A sum of squares for the cluster model in a field on a Möbius ladder of four rungs

Each site has a spin ½ with Pauli matrices X, Y, Z, and a string is a product of these. Enclose the lowest eigenvalue E₀ of
  (a) H = −X₁Z₂Z₅Z₈ − Z₁X₂Z₃Z₆ − Z₂X₃Z₄Z₇ − Z₃X₄Z₅Z₈ − Z₁Z₄X₅Z₆ − Z₂Z₅X₆Z₇ − Z₃Z₆X₇Z₈ − Z₁Z₄Z₇X₈ − 2Y₁ − 2Y₂ − 2Y₃ − 2Y₄ − 2Y₅ − 2Y₆ − 2Y₇ − 2Y₈
  (b) H = −2X₁Z₂Z₅Z₈ − 2Z₁X₂Z₃Z₆ − 2Z₂X₃Z₄Z₇ − 2Z₃X₄Z₅Z₈ − 2Z₁Z₄X₅Z₆ − 2Z₂Z₅X₆Z₇ − 2Z₃Z₆X₇Z₈ − 2Z₁Z₄Z₇X₈ − 3X₁ − 3X₂ − 3X₃ − 3X₄ − 3X₅ − 3X₆ − 3X₇ − 3X₈

Bounds are rounded outwards (lower ones down, upper ones up). Unless stated otherwise, percentages come from the rounded numbers as printed.

(a) Giving each term its own lowest eigenvalue, E₀ ≥ −24. The aim is to write the energy as a constant plus squares A†A, whose means cannot be negative. H is unchanged by the site permutations (1 2 3 4 5 6 7 8) and (1 3)(4 8)(5 7). Average the ground state over the group that these generate, and write ≃ between operators that then have equal means. Then H ≃ −8Z₁X₂Z₃Z₆ − 16Y₁. In A†A, two strings with real coefficients leave a cross term only if they commute, and a relative factor i reverses that. Take
  A₁ = 6 − 4Z₁X₂Z₃Z₆ − Y₃ − Y₄ − 4Y₆ − 3iX₁X₂Z₃Z₆
    A₁†A₁ = 79 − 48Z₁X₂Z₃Z₆ − 12Y₃ − 12Y₄ − 48Y₆ + 8Z₁X₂Z₃Y₄Z₆ − 24Y₁ + 2Y₃Y₄ + 8Y₃Y₆ − 6X₁X₂X₃Z₆ + 8Y₄Y₆ − 24X₁X₂Z₃X₆ ≃ 79 − 48Z₁X₂Z₃Z₆ − 96Y₁ + 8Z₁X₂Z₃Y₄Z₆ + 2Y₁Y₂ + 8Y₁Y₄ − 6X₁X₂X₃Z₆ + 8Y₁Y₃ − 24Z₁X₂X₃X₆
  A₂ = 4 − Z₃Z₆X₇Z₈ − Z₁Z₄Z₇X₈ + Y₂ − Y₄ − 4Y₇ + iZ₁Z₂Z₃Z₆ + iX₂X₃Z₄Z₇
    A₂†A₂ = 38 − 8Z₃Z₆X₇Z₈ − 8Z₁Z₄Z₇X₈ + 8Y₂ − 8Y₄ − 32Y₇ + 2Z₁Z₃Z₄Z₆Y₇Y₈ − 2Y₂Z₃Z₆X₇Z₈ + 2Z₃Y₄Z₆X₇Z₈ − 2Z₁Y₂Z₄Z₇X₈ − 2Y₂Y₄ − 8Y₂Y₇ − 2Z₁X₂Z₃Z₆ + 2Z₂X₃Z₄Z₇ + 8Y₄Y₇ + 2X₂X₃X₄Z₇ + 8X₂X₃Z₄X₇ − 2Z₁Y₂Y₃Z₄Z₆Z₇ ≃ 38 − 16Z₁X₂Z₃Z₆ − 32Y₁ − 2Z₁X₂Z₃Y₄Z₆ − 2Y₁Y₃ + 2X₁X₂X₃Z₆ + 8Z₁X₂X₃X₆
Let W = A₁†A₁ + 3A₂†A₂, and compare it with the energy term by term:
operator | coefficient in W | in 12H
Z₁X₂Z₃Z₆ | −48 + 3·(−16) = −96 | −96
Y₁ | −96 + 3·(−32) = −192 | −192
Z₁X₂Z₃Y₄Z₆ | 8 + 3·(−2) = 2 | 0
Y₁Y₂ | 2 | 0
Y₁Y₄ | 8 | 0
X₁X₂X₃Z₆ | −6 + 3·2 = 0 | 0
Y₁Y₃ | 8 + 3·(−2) = 2 | 0
Z₁X₂X₃X₆ | −24 + 3·8 = 0 | 0
1 | 79 + 3·38 = 193 | 0
So 12H ≃ W − 193 − 2Z₁X₂Z₃Y₄Z₆ − 2Y₁Y₂ − 8Y₁Y₄ − 2Y₁Y₃. As ⟨W⟩ ≥ 0 and no string's mean exceeds 1 in size, E₀ ≥ (−193 − 2 − 2 − 8 − 2)/12 = −69/4 = −17.25.

For an upper bound, take the state with Y₁ = Y₂ = Y₃ = Y₄ = Y₅ = Y₆ = Y₇ = Y₈ = 1. Only products of the fixed strings have nonzero means, so ⟨X₁Z₂Z₅Z₈⟩ = ⟨Z₁X₂Z₃Z₆⟩ = ⟨Z₂X₃Z₄Z₇⟩ = ⟨Z₃X₄Z₅Z₈⟩ = ⟨Z₁Z₄X₅Z₆⟩ = ⟨Z₂Z₅X₆Z₇⟩ = ⟨Z₃Z₆X₇Z₈⟩ = ⟨Z₁Z₄Z₇X₈⟩ = 0. This gives ⟨H⟩ = −2 − 2 − 2 − 2 − 2 − 2 − 2 − 2 = −16.

Hence −17.25 ≤ E₀ ≤ −16, a gap of 7.8% of the trial energy's depth below the spectrum's mean (at 0). Numerically (uncertified) E₀ ≈ −16.5216, so the lower bound has 58% of the slack. Of the unrounded lower bound's slack in the ground state, in shares rounded to add up, the squares in turn hold 21%, 54%, and the leftover terms 25%.

(b) Term by term, E₀ ≥ −40. Average as before. Then H ≃ −16Z₁X₂Z₃Z₆ − 24X₁. Take
  A₁ = 8 − 4Z₃X₄Z₅Z₈ − Z₂Z₅X₆Z₇ − 6X₅ − 2iX₁Z₂Z₅Y₈ + 2iZ₃X₄Z₅Y₈ + 2iZ₃Z₆X₇Y₈
    A₁†A₁ = 129 − 64Z₃X₄Z₅Z₈ − 16Z₂Z₅X₆Z₇ − 96X₅ + 8Z₂Z₃X₄X₆Z₇Z₈ + 16X₁Z₂Z₃X₄X₈ − 16X₈ − 16X₄Z₅Z₆X₇X₈ + 24X₁Z₂Y₅Y₈ − 24Z₃X₄Y₅Y₈ − 8X₁Z₂Z₃X₄ − 8X₁Z₂Z₃Z₅Z₆X₇ + 8X₄Z₅Z₆X₇ ≃ 129 − 80Z₁X₂Z₃Z₆ − 112X₁
Let W = A₁†A₁:
operator | in W | in 5H
Z₁X₂Z₃Z₆ | −80 | −80
X₁ | −112 | −120
1 | 129 | 0
So 5H ≃ W − 129 − 8X₁. Thus E₀ ≥ (−129 − 8)/5 = −137/5 = −27.4.

For an upper bound, take these blocks side by side (unnormalized, with Z = 1 on ↑):
  |↑↑↑⟩ + |↑↑↓⟩ + |↑↓↑⟩ + |↑↓↓⟩ + |↓↑↑⟩ + |↓↑↓⟩ + |↓↓↑⟩ + |↓↓↓⟩ on sites 1, 4 and 8, with ⟨X₁⟩ = ⟨X₄⟩ = ⟨X₈⟩ = 1, ⟨Z₁⟩ = ⟨Z₄⟩ = ⟨Z₈⟩ = ⟨X₁Z₈⟩ = ⟨Z₁Z₄⟩ = ⟨X₄Z₈⟩ = ⟨Z₁Z₄X₈⟩ = 0
  5|↑↑↑⟩ + 4|↑↑↓⟩ + 4|↑↓↑⟩ + 5|↑↓↓⟩ + 4|↓↑↑⟩ + 5|↓↑↓⟩ + 5|↓↓↑⟩ + 4|↓↓↓⟩ on sites 2, 5 and 7, with ⟨X₂⟩ = ⟨X₅⟩ = ⟨X₇⟩ = 40/41, ⟨Z₅⟩ = ⟨Z₇⟩ = ⟨Z₂Z₅⟩ = ⟨Z₂Z₇⟩ = 0, ⟨Z₂Z₅Z₇⟩ = 9/41
  |↑↑⟩ + |↑↓⟩ + |↓↑⟩ + |↓↓⟩ on sites 3 and 6, with ⟨X₃⟩ = ⟨X₆⟩ = 1, ⟨Z₃⟩ = ⟨Z₆⟩ = ⟨Z₃Z₆⟩ = 0
A term's mean is the product of its parts' means in the blocks. This gives ⟨H⟩ = −2·(9/41) − 3 − 3·(40/41) − 3 − 3 − 3·(40/41) − 3 − 3·(40/41) − 3 = −993/41 ≤ −24.2195.

Hence −27.4 ≤ E₀ ≤ −24.2195, a gap of 13% of the trial energy's depth below the spectrum's mean (at 0). Numerically E₀ ≈ −25.8815, so the upper bound has 52% of the slack.